Two-dimensional BN¹¹⁺ at a bond length of 0.25, odd in x: a lower bound from the local energy, built term by term

An electron moves in the xz plane around two fixed nuclei on the z axis: A, of charge 7, at z = −0.125, and B, of charge 5, at z = 0.125. Its distances are a from A and b from B. E is the lowest level that is odd in x. In atomic units, without the constant Coulomb energy between A and B,
  H = −∇²/2 + V, with V = −7/a − 5/b.
A large variational calculation gives E ≈ −25.9443 (computed), and the continuum for this symmetry starts at 0. The task is to prove a lower bound without a basis set.

The configurations are |a − b| ≤ 0.25 ≤ a + b. Let c = (a² + b² − 0.0625)/(2ab), the cosine of the angle between the directions to A and B. The lowest state is unique and has no nodes beyond those that its symmetry forces, so it is χ times a function of a and b, where χ = x. As ∇²χ = 0, ∇²(χf) = χΔf, where Δf = ∇²f + 2∇χ·∇f/χ. Then
  |∇a|² = 1, |∇b|² = 1, ∇a·∇b = c, Δa = 3/a, Δb = 3/b.

The local energy of φ = χ exp(−S) is
  W = Hφ/φ = V + ΔS/2 − |∇S|²/2.
For any state ψ of this form, integration by parts gives ⟨ψ|H − W|ψ⟩ = ∫|∇ψ − ψ∇φ/φ|²/2 ≥ 0, so E ≥ inf W (Barta's inequality). Here S must be finite inside the region. It may have cusps, but no kink across a line, which would add a delta function to W. W is concave in the coefficients of S, so optimizing them is a convex problem with one constraint for each configuration, and only a few constraints are active. Adding a multiple of f to S changes W at the rate Δf/2 − ∇S·∇f. It can raise the best bound by at most its coefficient times the sum of these rates, weighted by the active constraints' Lagrange multipliers. Limits are for ε → 0⁺. Where W diverges, the constraint is that its leading coefficient is not negative, and the rates are those of that coefficient. The rates use the printed coefficients. Multipliers and optimized values are only computed. The multipliers add up to 1, apart from those where W diverges, and negligible ones are left out. “Proved” means that W ≥ the bound, with its denominators cleared, was verified rigorously for all configurations by Bernstein subdivision. Proved bounds are rounded down, and the gaps and their percentages come from the bounds and E as printed.

Start with S = αa + βb, for which
  W = (3α − 14)/(2a) + (3β − 10)/(2b) − α²/2 − β²/2 − αβc.
With β = 3.34 and α = 4.67, E ≥ −32.1 is proved, which leaves a gap of 6.2 to the computed E.
At the optimum, the active constraints are:
  (1) a = 0.5, b = 0.75 (on the axis, on the side of A): W = −α²/2 − αβ − β²/2 + 3α + 2β − 62/3, multiplier 1
  (2) a = 0.25 + ε, b = ε (at B): εW → 3β/2 − 5, multiplier 4
  (3) a = ε, b = 0.25 + ε (at A): εW → 3α/2 − 7, multiplier 3.3
Constraint (1) lies on a = b − 0.25, where
  W = (3β − 10)/(2b) − (α + β)²/2 + 2(3α − 14)/(4b − 1).

Each new term comes from a scan of simple ones, with constants sized from the variational wave function. Every candidate in turn is added, with all the coefficients roughly optimized, and one is picked by how much of the gap it closes, with a penalty for a long Δf. The other candidates shown are sampled afterwards, favouring those that gain, but leaving out any that beat it or nearly tie. Pairs of the candidates shown are tried too, though some may be skipped. A pair is kept only if it looks clearly better than those tried that include the term picked and have no tiny coefficient. The search also tries dropping a term that it added earlier, or changing any constant in it. These tries are reported only when they are adopted.

Round 1. About 55 candidates are tried for a term γf, including these:
  f = (a − b)², Δf = 16 − 6a/b − 6b/a − 4c.
  f = b²/(0.1 + b), Δf = 8/(0.1 + b) − 7b/(0.1 + b)² + 2b²/(0.1 + b)³.
  f = (a − b)⁴, Δf = 12(a − b)³/a − 12(a − b)³/b + 24(1 − c)(a − b)².
  f = b²/(0.3 + b), Δf = 8/(0.3 + b) − 7b/(0.3 + b)² + 2b²/(0.3 + b)³.
  f = ln(0.05 + b²), Δf = 8/(0.05 + b²) − 4b²/(0.05 + b²)².
  f = ab/(0.5 + a + b), Δf = 3a/(b(0.5 + a + b)) + 3b/(a(0.5 + a + b)) + 2c/(0.5 + a + b) − a(5 + 2c)/(0.5 + a + b)² − b(5 + 2c)/(0.5 + a + b)² + 4ab(1 + c)/(0.5 + a + b)³.
One more from the sample is left out, because its weighted sum of rates is unreliable.
With all the coefficients optimized again:
  f | rates at (1), (2), (3) | weighted sum | best γ | bound
  (a − b)² | −0.5, −0.75, −0.75 | −6.0 | −1.7 | −26.5
  b²/(0.1 + b) | −5.9, 0, 0 | −5.9 | no gain (meaning under about 1% of what is left to gain)
  (a − b)⁴ | −0.063, −0.094, −0.094 | −0.75 | −18 | −27.9
  b²/(0.3 + b) | −5.4, 0, 0 | −5.4 | no gain
  ln(0.05 + b²) | −16, 0, 0 | −16 | no gain
  ab/(0.5 + a + b) | −2.5, 0.5, 0.5 | 1.2 | 4.4 | −27.5
Keep (a − b)², so that S = αa + βb + γ(a − b)².
With γ = −1.66, β = 2.7 and α = 4.15, E ≥ −26.55 is proved, which leaves a gap of 0.61.
At the optimum, the active constraints are:
  (1) a = 0.23, b = 0.32 (on the side of A): multiplier 0.85
  (2) a = 0.4, b = 0.15 (on the axis, on the side of B): W = −α²/2 − αβ − β²/2 + 15α/4 + 10β − 25γ/8 − 305/6, multiplier 0.15
Constraint (2) lies on a = 0.25 + b, where
  W = (6β − 3γ − 20)/(4b) − (α + β)²/2 + (6α + 3γ − 28)/(1 + 4b).

Round 2. About 55 candidates are tried for a term δf, including these:
  f = ln(0.2 + a + b), Δf = 3/(a(0.2 + a + b)) + 3/(b(0.2 + a + b)) − 2(1 + c)/(0.2 + a + b)².
  f = ln(0.3 + a²), Δf = 8/(0.3 + a²) − 4a²/(0.3 + a²)².
  f = ln(0.1 + a²), Δf = 8/(0.1 + a²) − 4a²/(0.1 + a²)².
  f = a²/(0.05 + a²), Δf = 160/(1 + 20a²)³.
  f = ln(1/200 + (a − b)²), Δf = 6(a − b)/(a(1/200 + (a − b)²)) − 6(a − b)/(b(1/200 + (a − b)²)) + 4(1 − c)/(1/200 + (a − b)²) + 8(a − b)²(c − 1)/(1/200 + (a − b)²)².
With all the coefficients optimized again:
  f | rates at (1), (2) | weighted sum | best δ | bound
  ln(0.2 + a + b) | −2.8, −3.5 | −2.9 | −0.17 | −26.04
  ln(0.3 + a²) | 2.7, −4.7 | 1.6 | 0.18 | −26.29
  ln(0.1 + a²) | 3.7, −10 | 1.6 | 0.079 | −26.42
  a²/(0.05 + a²) | −3.8, −5.1 | −4.0 | −0.058 | −26.36
  ln(1/200 + (a − b)²) | −28, −46 | −31 | −0.00038 | −26.52
Keep ln(0.2 + a + b), so that S = αa + βb + γ(a − b)² + δ ln(0.2 + a + b).
With δ = −0.165, γ = −1.63, β = 2.886 and α = 4.33, E ≥ −26.045 is proved, which leaves a gap of 0.10.
At the optimum, the active constraints are:
  (1) a = 0.202, b = 0.292 (on the side of A): multiplier 0.74
  (2) a = 1/ε, b = 1/ε + 0.25 (far away, on the axis, on the side of A): W → −α²/2 − αβ − β²/2, multiplier 0.14
  (3) a = 0.37, b = 0.12 (on the axis, on the side of B): multiplier 0.12

Round 3. About 50 candidates are tried for a term ηf, including these:
  f = (a − b)³, Δf = −9a²/b + 39a + 9b²/a − 39b − 12ac + 12bc.
  f = (a − b)²/(0.02 + (a − b)²), Δf = 25(1 − 214a² + 428ab − 214b²)/(4ab(1 + 50a² − 100ab + 50b²)³).
  f = ln(a² + b²), Δf = (1 + 32a² + 32b²)/(4(a² + b²)²).
  f = ln(1/200 + (a − b)²).
  f = ln(1 + b), Δf = 3/(b(1 + b)) − 1/(1 + b)².
With all the coefficients optimized again:
  f | rates at (1), (2), (3) | weighted sum | best η | bound
  (a − b)³ | −0.22, 0, −1.6 | −0.35 | −0.35 | −25.963
  (a − b)²/(0.02 + (a − b)²) | −9.7, 0, −12 | −8.6 | −0.0016 | −26.029
  ln(a² + b²) | −0.38, 0, −12 | −1.7 | no gain
  ln(1/200 + (a − b)²) | −35, 0, −63 | −33 | −0.00038 | −26.031
  ln(1 + b) | 0.025, 0, 4.7 | 0.58 | 0.0030 | −26.041
Keep (a − b)³, so that S = αa + βb + γ(a − b)² + δ ln(0.2 + a + b) + η(a − b)³.
With η = −0.35, δ = −0.1678, γ = −1.59, β = 2.8826 and α = 4.3234, E ≥ −25.9634 is proved, which leaves a gap of 0.019.
At the optimum, the active constraints are:
  (1) a = 0.174, b = 0.316 (on the side of A): multiplier 0.45
  (2) a = 0.307, b = 0.191 (on the side of B): multiplier 0.41
  (3) a = 1/ε, b = 1/ε + 0.25 (far away, on the axis, on the side of A): W → −α²/2 − αβ − β²/2, multiplier 0.14

Round 4. About 50 candidates are tried for a term ζf, including these:
  f = ab/(2 + a + b), Δf = 3a/(b(2 + a + b)) + 3b/(a(2 + a + b)) + 2c/(2 + a + b) − a(5 + 2c)/(2 + a + b)² − b(5 + 2c)/(2 + a + b)² + 4ab(1 + c)/(2 + a + b)³.
  f = (a − b)²/(0.05 + (a − b)²), Δf = 5(1 − 124a² + 248ab − 124b²)/(2ab(1 + 20a² − 40ab + 20b²)³).
  f = a/(a + b), Δf = 3/(a(a + b)) − (5 + 2c)/(a + b)² − 3a/(b(a + b)²) + 4a(1 + c)/(a + b)³.
  f = (a − b)⁴.
  f = b²/(0.5 + b²), Δf = 16/(1 + 2b²)³.
  f = ab/(0.5 + a + b).
With all the coefficients optimized again:
  f | rates at (1), (2), (3) | weighted sum | best ζ | bound
  ab/(2 + a + b) | 0.44, 0.38, −3.6 | −0.15 | −0.015 | −25.9615
  (a − b)²/(0.05 + (a − b)²) | −9.8, −7.8, 0 | −7.6 | −0.0017 | −25.9531
  a/(a + b) | 1.84, −2.27, 0 | −0.10 | no gain
  (a − b)⁴ | 0.059, 0.047, 0 | 0.046 | 0.32 | −25.9499
  b²/(0.5 + b²) | 0.26, 3.0, 0 | 1.3 | 0.0013 | −25.9618
  ab/(0.5 + a + b) | 0.69, 0.57, −3.6 | 0.040 | 0.048 | −25.9613
Keep (a − b)⁴, so that S = αa + βb + γ(a − b)² + δ ln(0.2 + a + b) + η(a − b)³ + ζ(a − b)⁴.
With ζ = 0.32, η = −0.31, δ = −0.1682, γ = −1.59, β = 2.88 and α = 4.3241, E ≥ −25.9502 is proved, which leaves a gap of 0.0059.
At the optimum, the active constraints are:
  (1) a = 0.205, b = 0.29 (on the side of A): multiplier 0.52
  (2) a = 0.32, b = 0.174 (on the side of B): multiplier 0.28
  (3) a = 1/ε, b = 1/ε + 0.25 (far away, on the axis, on the side of A): W → −α²/2 − αβ − β²/2, multiplier 0.14
  (4) a = 0.12, b = 0.37 (on the axis, on the side of A): multiplier 0.06

Round 5. About 45 candidates are tried for a term κf, including these:
  f = ab, Δf = 3a/b + 3b/a + 2c. It makes ε²W → −2κ² at a = 1/ε + 0.25, b = 1/ε, so κ = 0.
  f = ln(1 + b).
  f = ln(0.5 + b²), Δf = 8/(0.5 + b²) − 4b²/(0.5 + b²)².
  f = ln(0.3 + ab), Δf = 3a/(b(0.3 + ab)) + 3b/(a(0.3 + ab)) + 2c/(0.3 + ab) − a²/(0.3 + ab)² − b²/(0.3 + ab)² − 2abc/(0.3 + ab)².
  f = (a − b)⁵, Δf = 15(a − b)⁴/a − 15(a − b)⁴/b + 40(1 − c)(a − b)³.
  f = 1/(a + b), Δf = −3/(a(a + b)²) − 3/(b(a + b)²) + 4(1 + c)/(a + b)³.
With all the coefficients optimized again:
  f | rates at (1), (2), (3), (4) | weighted sum | best κ | bound
  ln(1 + b) | 0.066, 2.4, 0, −2.2 | 0.57 | 0.0036 | −25.9482
  ln(0.5 + b²) | 1.7, 3.8, 0, −2.2 | 1.8 | 0.0010 | −25.9482
  ln(0.3 + ab) | 2.4, 3.4, 0, 7.2 | 2.6 | 0.0010 | −25.9474
  (a − b)⁵ | −0.0054, 0.014, 0, 0.16 | 0.011 | 0.23 | −25.9475
  1/(a + b) | 16, 17, 0, 21 | 14 | 0.000072 | −25.9490
Keep ln(0.3 + ab), so that S = αa + βb + γ(a − b)² + δ ln(0.2 + a + b) + η(a − b)³ + ζ(a − b)⁴ + κ ln(0.3 + ab).
With κ = 0.001, ζ = 0.32, η = −0.31, δ = −0.1685, γ = −1.5892, β = 2.8798 and α = 4.32391, E ≥ −25.9475 is proved, which leaves a gap of 0.0032.

In all, S = 4.32391a + 2.8798b − 1.5892(a − b)² − 0.1685 ln(0.2 + a + b) − 0.31(a − b)³ + 0.32(a − b)⁴ + 0.001 ln(0.3 + ab)
gives E ≥ −25.9475. The gap is 0.052% of the first one, and 0.012% of the binding energy. Optimized, all the terms give −25.9474, and leaving out one that was added earlier would give:
  without (a − b)²: −26.67
  without ln(0.2 + a + b): −26.054
  without (a − b)³: −26.031
  without (a − b)⁴: −25.9606